Do the charges −1, −1 and 1.1 bind at masses 1, 2/3 and ∞?

In the 3D continuum (ħ = 1), three particles with masses 1, 2/3 and ∞ and charges −1, −1 and 1.1 have
H = p₁²/2 + 3p₂²/4 + 1/r₁₂ − 1.1/r₁₃ − 1.1/r₂₃.
E is the bottom of the spectrum, with particle 3 fixed.

Final and intermediate bounds are rounded outwards (lower ones down, upper ones up), with their coefficients rounded in the safe direction. Percentages come from the printed numbers.

1. The threshold. The atom 13 has reduced mass 1 and energy −0.605 and the atom 23 has reduced mass 2/3 and energy −121/300, so binding means E < −0.605. Far away, particle 2 feels −1/(10r), which guarantees some binding but not how much.

2. One exponential. Any state's mean energy bounds E from above. Put r₁₂ = x + y, r₁₃ = x + z, r₂₃ = y + z, with volume r₁₂r₁₃r₂₃ dx dy dz. For the weight exp(−αx − βy − γz), let Π = αβγ. In units of 1/Π³, the overlap (the integral of 1) is 2(α + β + γ)(αβ + αγ + βγ) − 4Π, and the integral of 1/r₁₂ is 2α²β² + (α + β + γ)Π. By parts, ψ = e^(−F) has ⟨p²⟩ = ⟨∇²F⟩/2. Between two exponentials with exponents a, b and a′, b′ at a particle, its p² gives (a + b)(a′ + b′) − (ab′ + a′b)(1 − cos θ), with θ the angle there, and the integral of 1 − cos θ₁ is 4α²(β + γ). Take ψ = exp(−5r₁₃ − r₂₃/2).
ψ² has (α, β, γ) = (10, 1, 11), Π = 110 and overlap 2·22·131 − 4·110 = 5324. 1/r₁₂ gives 2·10² + 2420 = 2620, 1/r₁₃ gives 2·110² + 2420 = 26620 and 1/r₂₃ gives 2·11² + 2420 = 2662.
Then p₁² gives 5·26620 = 133100 and p₂² gives (1/2)·2662 = 1331. The kinetic energy is (1/2)·133100 + (3/4)·1331 = 270193/4 and the net attraction is −2620 + 1.1·26620 + 1.1·2662 = 29590.2.
Multiplying the exponents by λ gives ⟨H⟩ ≤ 12.688λ² − 5.5578λ. At λ ≈ 0.2190, E ≤ −5.5578²/(4·12.688) ≤ −0.6086. That is 0.60% below −0.605.

3. Two exponentials. Take ψ = φ + χ, with φ = exp(2r₁₂ − 6r₁₃ − 6r₂₃) and χ = exp(−7r₁₃ − r₂₃).
φ² has (α, β, γ) = (8, 8, 24), Π = 1536 and overlap 2·40·448 − 4·1536 = 29696. 1/r₁₂ gives 2·64² + 61440 = 69632, 1/r₁₃ gives 2·192² + 61440 = 135168 and 1/r₂₃ gives 2·192² + 61440 = 135168.
Then p₁² gives −2·69632 + 6·135168 = 671744 and p₂² gives −2·69632 + 6·135168 = 671744. The kinetic energy is (1/2)·671744 + (3/4)·671744 = 839680 and the net attraction is −69632 + 1.1·135168 + 1.1·135168 = 227737.6.
φχ has (α, β, γ) = (11, 5, 20), Π = 1100 and overlap 2·36·375 − 4·1100 = 22600. 1/r₁₂ gives 2·55² + 39600 = 45650, 1/r₁₃ gives 2·220² + 39600 = 136400 and 1/r₂₃ gives 2·100² + 39600 = 59600. The three 1 − cos θ give 12100, 3100 and 25600.
Then p₁² gives 28·22600 + 14·12100 = 802200 and p₂² gives 4·22600 + 2·3100 = 96600. The kinetic energy is (1/2)·802200 + (3/4)·96600 = 473550 and the net attraction is −45650 + 1.1·136400 + 1.1·59600 = 169950.
χ² has (α, β, γ) = (14, 2, 16), Π = 448 and overlap 2·32·284 − 4·448 = 16384. 1/r₁₂ gives 2·28² + 14336 = 15904, 1/r₁₃ gives 2·224² + 14336 = 114688 and 1/r₂₃ gives 2·32² + 14336 = 16384.
Then p₁² gives 7·114688 = 802816 and p₂² gives 16384. The kinetic energy is (1/2)·802816 + (3/4)·16384 = 413696 and the net attraction is −15904 + 1.1·114688 + 1.1·16384 = 128275.2.
Relative to φ², the other two have the weights 2·(384/275)³ ≈ 5.445347 and (24/7)³ ≈ 40.30321. The sums are about 813089 for the norm, 20091600 for the kinetic energy and 6323080 for the attraction.
Multiplying the exponents by λ gives ⟨H⟩ ≤ 24.711λ² − 7.7766λ. At λ ≈ 0.1574, E ≤ −7.7766²/(4·24.711) ≤ −0.6118.

4. Bazley's lower bound. Without 1/r₁₂ the ground state is exp(−1.1r₁₃ − 11r₂₃/15), at −0.605 − 121/300 = −121/120, and the next level is 0.3025 higher. The bare ground state has ⟨r₁₂⟩ = 3/2.2 + 3/(22/15) − (3·1.1² + 7·1.1·(11/15) + 3·(11/15)²)/(2·(11/6)³) ≤ 2.526, so by Cauchy–Schwarz 1/r₁₂ is at least 1/2.526 times its projector. That lifts this one state and leaves the next level where it is.
E ≥ −121/120 + min(1/2.526, 0.3025) = −847/1200 ≥ −0.7059.

Result: −0.7059 ≤ E ≤ −0.6118. The system is bound by at least 0.6118 − 0.605 = 0.0068, or about 1.1% of the atom's binding energy. A large basis gives −0.6133 (uncertified), so the proof finds about 82% of the binding.
Step 3's state has ⟨1/r₁₂⟩ ≤ 0.186, ⟨1/r₁₃⟩ ≈ 1.06 and ⟨1/r₂₃⟩ ≈ 0.217. So it stays below −0.605 while the coefficient of 1/r₁₂ is under 1 + 0.0068/0.186 ≥ 1.036.

Second case. Three particles with masses 1, 2/3 and ∞ and charges −1, −1.05 and 1.1 have
H = p₁²/2 + 3p₂²/4 + 1.05/r₁₂ − 1.1/r₁₃ − 1.155/r₂₃.

1. The threshold. The atom 13 has reduced mass 1 and energy −0.605 and the atom 23 has reduced mass 2/3 and energy −0.444675, so binding means E < −0.605. Far away, particle 2 feels −0.105/r, which guarantees some binding but not how much.

2. One exponential. Take ψ = exp(−5r₁₃ − r₂₃/2).
ψ² has (α, β, γ) = (10, 1, 11), Π = 110 and overlap 2·22·131 − 4·110 = 5324. 1/r₁₂ gives 2·10² + 2420 = 2620, 1/r₁₃ gives 2·110² + 2420 = 26620 and 1/r₂₃ gives 2·11² + 2420 = 2662.
Then p₁² gives 5·26620 = 133100 and p₂² gives (1/2)·2662 = 1331. The kinetic energy is (1/2)·133100 + (3/4)·1331 = 270193/4 and the net attraction is −1.05·2620 + 1.1·26620 + 1.155·2662 = 29605.61.
Multiplying the exponents by λ gives ⟨H⟩ ≤ 12.688λ² − 5.5607λ. At λ ≈ 0.2191, E ≤ −5.5607²/(4·12.688) ≤ −0.6092. That is 0.69% below −0.605.

3. Two exponentials. Take ψ = φ + 2χ/3, with φ = exp(2r₁₂ − 6r₁₃ − 6r₂₃) and χ = exp(−7r₁₃ − r₂₃).
φ² has (α, β, γ) = (8, 8, 24), Π = 1536 and overlap 2·40·448 − 4·1536 = 29696. 1/r₁₂ gives 2·64² + 61440 = 69632, 1/r₁₃ gives 2·192² + 61440 = 135168 and 1/r₂₃ gives 2·192² + 61440 = 135168.
Then p₁² gives −2·69632 + 6·135168 = 671744 and p₂² gives −2·69632 + 6·135168 = 671744. The kinetic energy is (1/2)·671744 + (3/4)·671744 = 839680 and the net attraction is −1.05·69632 + 1.1·135168 + 1.155·135168 = 231690.24.
φχ has (α, β, γ) = (11, 5, 20), Π = 1100 and overlap 2·36·375 − 4·1100 = 22600. 1/r₁₂ gives 2·55² + 39600 = 45650, 1/r₁₃ gives 2·220² + 39600 = 136400 and 1/r₂₃ gives 2·100² + 39600 = 59600. The three 1 − cos θ give 12100, 3100 and 25600.
Then p₁² gives 28·22600 + 14·12100 = 802200 and p₂² gives 4·22600 + 2·3100 = 96600. The kinetic energy is (1/2)·802200 + (3/4)·96600 = 473550 and the net attraction is −1.05·45650 + 1.1·136400 + 1.155·59600 = 341891/2.
χ² has (α, β, γ) = (14, 2, 16), Π = 448 and overlap 2·32·284 − 4·448 = 16384. 1/r₁₂ gives 2·28² + 14336 = 15904, 1/r₁₃ gives 2·224² + 14336 = 114688 and 1/r₂₃ gives 2·32² + 14336 = 16384.
Then p₁² gives 7·114688 = 802816 and p₂² gives 16384. The kinetic energy is (1/2)·802816 + (3/4)·16384 = 413696 and the net attraction is −1.05·15904 + 1.1·114688 + 1.155·16384 = 128381.12.
Relative to φ², the other two have the weights (4/3)·(384/275)³ ≈ 3.630232 and (4/9)·(24/7)³ ≈ 17.91254. The sums are about 405218 for the norm, 9969120 for the kinetic energy and 3151890 for the attraction.
Multiplying the exponents by λ gives ⟨H⟩ ≤ 24.602λ² − 7.7782λ. At λ ≈ 0.1581, E ≤ −7.7782²/(4·24.602) ≤ −0.6147.

4. Bazley's lower bound. Without 1.05/r₁₂ the ground state is exp(−1.1r₁₃ − 0.77r₂₃), at −0.605 − 0.444675 = −1.049675, and the next level is 0.33350625 higher. The bare ground state has ⟨r₁₂⟩ = 3/2.2 + 3/1.54 − (3·1.1² + 7·1.1·0.77 + 3·0.77²)/(2·1.87³) ≤ 2.445, so by Cauchy–Schwarz 1.05/r₁₂ is at least 1.05/2.445 times its projector.
E ≥ −1.049675 + min(1.05/2.445, 0.33350625) ≥ −0.7162.

Result: −0.7162 ≤ E ≤ −0.6147. The system is bound by at least 0.6147 − 0.605 = 0.0097, or about 1.6% of the atom's binding energy. A large basis gives −0.6163 (uncertified), so the proof finds about 86% of the binding.
Step 3's state has ⟨1/r₁₂⟩ ≤ 0.203, ⟨1/r₁₃⟩ ≈ 1.05 and ⟨1/r₂₃⟩ ≈ 0.252. So it stays below −0.605 while the coefficient of 1/r₁₂ is under 1.05 + 0.0097/0.203 ≥ 1.097.